Classical Heisenberg spins on the flattened diamond lattice, with J₁, J₂ and J₃

The infinite flattened diamond lattice has sites (0,0,0), (1,1,1), repeated with periods (0,0,4), (2,0,2) and (0,2,2), with metric R² = 7x² + 7y² + z². Each site has a classical unit vector S in three dimensions, and H = Σ J Sᵢ·Sⱼ, counting each pair once, with couplings labelled by symmetry class.

class | R² | example | pairs per site
1 | 15 | (0,0,0) to (1,1,1) | 2
2 | 16 | (0,0,0) to (0,0,4) | 1
3 | 23 | (0,0,0) to (−1,1,3) | 2

Bound the ground-state energy per site, E₀, for (J₁, J₂, J₃) = (−8, 7, −4), (−20, 9, −6), (6, −4, −3) and (5, 3, 3).

Decimal bounds are rounded outwards (lower ones down, upper ones up). The field that saturates the spins is rounded up, and gaps come from the printed bounds.

The Luttinger–Tisza method relaxes |S| = 1 on every site to ⟨|S|²⟩ = 1 on average. The energy is then a quadratic form in Fourier modes, so E₀ ≥ min λ(k), where λ is the lowest eigenvalue of Λ = ½ Σ J e^(ik·r), summed over the separations r from one sublattice to another. Here k·r = ux + vy + wz, and the sublattices are those of (0,0,0) and (1,1,1). The nonzero upper entries are
Λ₁₁ = Λ₂₂ = J₂ cos 4w
Λ₁₂ = 2J₁(cos u cos v cos w − i sin u sin v sin w) + 2J₃(cos u cos v cos 3w + i sin u sin v sin 3w)

Symmetric points of the zone, with some exact eigenvalues, are:
k₁ = (0°, 0°, 0°): J₂ − 2J₁ − 2J₃, 2J₁ + J₂ + 2J₃
k₂ = (90°, 0°, 0°): J₂ (×2)
k₃ = (90°, 0°, 45°): −J₂ (×2)
k₄ = (45°, 45°, 45°): J₁ − J₂ − J₃, J₃ − J₁ − J₂
k₅ = (90°, 90°, 0°): J₂ (×2)

For (−8, 7, −4), in terms of each class's mean C = ⟨Sᵢ·Sⱼ⟩, the energy per site is E = −16C₁ + 7C₂ − 8C₃ ≥ −31. A squared sum of the spins a, b, c, … of a cluster is never negative, and averaging it over the cluster's symmetry images constrains these means. Brackets give the classes of its pairs. Elaborate squares can do better than simple ones, but are listed only where they match the best bound from λ.
On the triangle a (0,0,0), b (1,1,1), c (0,0,4) [ab in class 1; ac in 2; bc in 3], L₁ = ⟨|a − b + c|²⟩ = 3 − 2C₁ + 2C₂ − 2C₃ ≥ 0.
On the sites of L₁, ⟨|2b − a − c|²⟩ = 6 − 4C₁ + 2C₂ − 4C₃, so L₂ = 3 − 2C₁ + C₂ − 2C₃ ≥ 0. So E + 20 = 3L₁ + L₂ + 8(1 − C₁) ≥ 0.
In floating point, λ = −17, 7, −7, −11, 7 at the symmetric points. The least found is −17.8446, at k = (0°, 0°, 22.1°). A grid of N steps along each reciprocal period misses at most B(2π/N)²/8, where B sums bounds on Λ's second derivatives in those phases. With B = 55/2, the grids N = 8, 64, 8192 (refined only where needed, in interval arithmetic) have the least λ = −17.8435, −17.8435, −17.84459, and so prove E₀ ≥ −20.0, −17.877, −17.8446, in 0.4 s.
Coplanar spins at azimuth k·r + φ on the site at r (one φ for each sublattice), with k = (0°, 0°, 22.1°), φ = (0°, 0°), all at polar angle 90° (as whenever none is given), have C = (0.926529, 0.027922, 0.401948) and E ≤ −17.8445. So −17.8446 ≤ E₀ ≤ −17.8445. Relative to the size of the upper bound, the gaps were 74% (bonds), 12% (squares) and 0.00056% (Luttinger–Tisza, all from the grid and rounding). The lower bound used only ⟨|S|²⟩ = 1, so it holds for every mode. The uniform mode has eigenvalue −17, so at magnetization M, E ≥ −17.8446 + 0.8446M², and a field h ≥ 1.69, which adds −hM, saturates the spins.

For (−20, 9, −6), E = −40C₁ + 9C₂ − 12C₃ ≥ −61. Better, E + 46 = 3L₁ + 3L₂ + 28(1 − C₁) ≥ 0.
Here λ = −43, 9, −9, −23, 9 at the symmetric points. The least found is −43, at k₁. With B = 203/4, the grids N = 8, 64, 8192 each have the least λ = −43, and so prove E₀ ≥ −47.0, −43.062, −43.0001, in 0.1 s.
Collinear spins with k = (0°, 0°, 0°), φ = (0°, 0°) have C = (1, 1, 1) and E = −43. So −43.0001 ≤ E₀ ≤ −43. The gaps were 42% (bonds), 7.0% (squares) and 0.00023% (Luttinger–Tisza, all from the grid and rounding).

For (6, −4, −3), E = 12C₁ − 4C₂ − 6C₃ ≥ −22.
On the tetrahedron a (0,0,0), b (1,1,1), c (2,0,2), d (0,0,4) [ab, bc in 1; ad in 2; bd in 3; ac, cd in a further class 4, with R² = 32], ⟨|a + b + c − d|²⟩ = 4 + 4C₁ − 2C₂ − 2C₃, so L₃ = 2 + 2C₁ − C₂ − C₃ ≥ 0.
On the sites of L₃, L₄ = ⟨|a + 2b + c − d|²⟩ = 7 + 8C₁ − 2C₂ − 4C₃ ≥ 0. So E + 11 = 2L₃ + L₄ ≥ 0.
Here λ = −10, −4, 4, −5, −4 at the symmetric points. The least found is −10.1729, at k = (90°, 90°, 24.7°). With B = 155/8, the grids N = 8, 64, 8192 have the least λ = −10.1355, −10.1705, −10.1729, and so prove E₀ ≥ −11.7, −10.194, −10.1730, in 0.1 s.
Coplanar spins with k = (90°, 90°, 24.7°), φ = (0°, −90°) have C = (−0.41787, −0.15299, 0.96174) and E ≤ −10.1729. So −10.1730 ≤ E₀ ≤ −10.1729. The gaps were 116% (bonds), 8.1% (squares) and 0.00098% (Luttinger–Tisza, all from the grid and rounding).

For (5, 3, 3), E = 10C₁ + 3C₂ + 6C₃ ≥ −19.
On the sites of L₁, ⟨|a + 2b + c|²⟩ = 6 + 4C₁ + 2C₂ + 4C₃, so L₅ = 3 + 2C₁ + C₂ + 2C₃ ≥ 0. So E + 13 = 3L₅ + 4(1 + C₁) ≥ 0.
Here λ = −13, 3, −3, −5, 3 at the symmetric points. The least found is −13, at k₁.
Collinear spins with k = (0°, 0°, 0°), φ = (0°, 180°) have C = (−1, 1, −1) and E = −13. So E₀ = −13. The gaps were 46% (bonds) and 0 (squares).